Glauber dynamics of a lattice gas on the tetragonal lattice

Every site of the tetragonal lattice (each site has 4 in-plane bonds and 2 interlayer bonds) has a particle (●) or none (○). A configuration's weight has a factor 1/2 per in-plane bond with both ends occupied, 1/4 per interlayer bond with both ends occupied and 3 per particle. At rate 1 each site is redrawn given the rest. Bound the generator's least nonzero decay rate Δ, for all large periodic systems whose sides are multiples of 6 cells.

All bounds and ranges are rounded outwards (lower limits down, upper ones up).

Dobrushin's bound. A one-site difference between two coupled copies heals at rate 1. It spreads to a neighbour no faster than its influence, the total variation by which it changes that neighbour's law. So Δ ≥ 1 − Σ influence. Throughout, outside neighbours are treated as independent, even if shared or adjacent, which only adds cases. A site's law, as one neighbour (the partner) changes, with one row for each value of its odds:
other neighbours | odds ●:○ without the partner | P(●) if the partner is ●, ○ | influence
in-plane bond:
in-plane ●●●, interlayer ●● | 3:128 | 3/259, 3/131 | 384/33929
in-plane ●●●, interlayer ●○ | 3:32 | 3/67, 3/35 | 96/2345
in-plane ●●●, interlayer ○○ | 3:8 | 3/19, 3/11 | 24/209
in-plane ●●○, interlayer ●● | 3:64 | 3/131, 3/67 | 192/8777
in-plane ●●○, interlayer ●○ | 3:16 | 3/35, 3/19 | 48/665
in-plane ●●○, interlayer ○○ | 3:4 | 3/11, 3/7 | 12/77
in-plane ●○○, interlayer ○○ | 3:2 | 3/7, 3/5 | 6/35
in-plane ○○○, interlayer ○○ | 3:1 | 3/5, 3/4 | 3/20
interlayer bond:
in-plane ●●●●, interlayer ● | 3:64 | 3/259, 3/67 | 576/17353
in-plane ●●●●, interlayer ○ | 3:16 | 3/67, 3/19 | 144/1273
in-plane ●●●○, interlayer ● | 3:32 | 3/131, 3/35 | 288/4585
in-plane ●●●○, interlayer ○ | 3:8 | 3/35, 3/11 | 72/385
in-plane ●●○○, interlayer ○ | 3:4 | 3/19, 3/7 | 36/133
in-plane ●○○○, interlayer ○ | 3:2 | 3/11, 3/5 | 18/55
in-plane ○○○○, interlayer ○ | 3:1 | 3/7, 3/4 | 9/28
Here 1 − (4·6/35 + 2·18/55) is about −0.34, so it fails.

Pairs. Minus the generator is a sum H of projectors hₓ = 1 − (conditional average over site x), which commute unless adjacent, so H² ≥ H + Σ{h,h′} over bonds. Also {h,h′} ≥ −c(h + h′), with c the two sites' maximal correlation given the rest. The largest distinct values:
bond | their odds without each other | joint weights | c²
in-plane | 3:2, 3:2 | [[9,12], [12,8]] | 72²/(21·20·21·20) = 36/1225
interlayer | 3:2, 3:2 | [[9,24], [24,16]] | 432²/(33·40·33·40) = 324/3025
So the largest c on each bond equals the largest influence, and this gains nothing on Dobrushin.

Clusters. A semidefinite program shares the products in H² among the bonds and the connected sets of k sites, so that each set's Σb{h,h′} + Σah is ≥ 0 for every boundary. Then Δ ≥ 1 − Σa, summed over the sets that contain a site.
k | shapes | boundary cases | Δ ≥ (each a constant) | Δ ≥ (each a depends on the neighbours) | unknowns in the latter | seconds
2 | 2 | 64 | fails (≈ −0.34) | fails (≈ −0.093) | 30 | 0.05
3 | 3 | 792 | fails (≈ −0.28) | fails (≈ −0.052) | 157 | 1

Upper bound. Δ ≤ ⟨H²⟩/⟨H⟩ for any test function. Take Σεₓuₓ, with u = 1, 0 on ●, ○ and ε alternating in sign. With dₓ = hₓuₓ, the ratio is 1 + 2Σ_bonds Re(ε*ε′)⟨dd′⟩/Σ_sites |ε|²⟨d²⟩. Each average lies between its extremes over all boundary conditions of a surrounding patch:
patch | ⟨d²⟩ | ⟨dd′⟩ in-plane | ⟨dd′⟩ interlayer | Δ ≤
12 sites (0.04 s) | 0.066 to 0.228 | 0.0068 to 0.0362 | 0.0191 to 0.0685 | 0.714
14 sites (0.06 s) | 0.067 to 0.225 | 0.007 to 0.0357 | 0.0194 to 0.0681 | 0.704
20 sites (1 s) | 0.071 to 0.217 | 0.0075 to 0.0336 | 0.0202 to 0.066 | 0.676
Per cell, the last is 1 + (−4·0.0075 − 2·0.0202)/(0.217). So Δ ≤ 0.676, and none of these lower bounds is positive.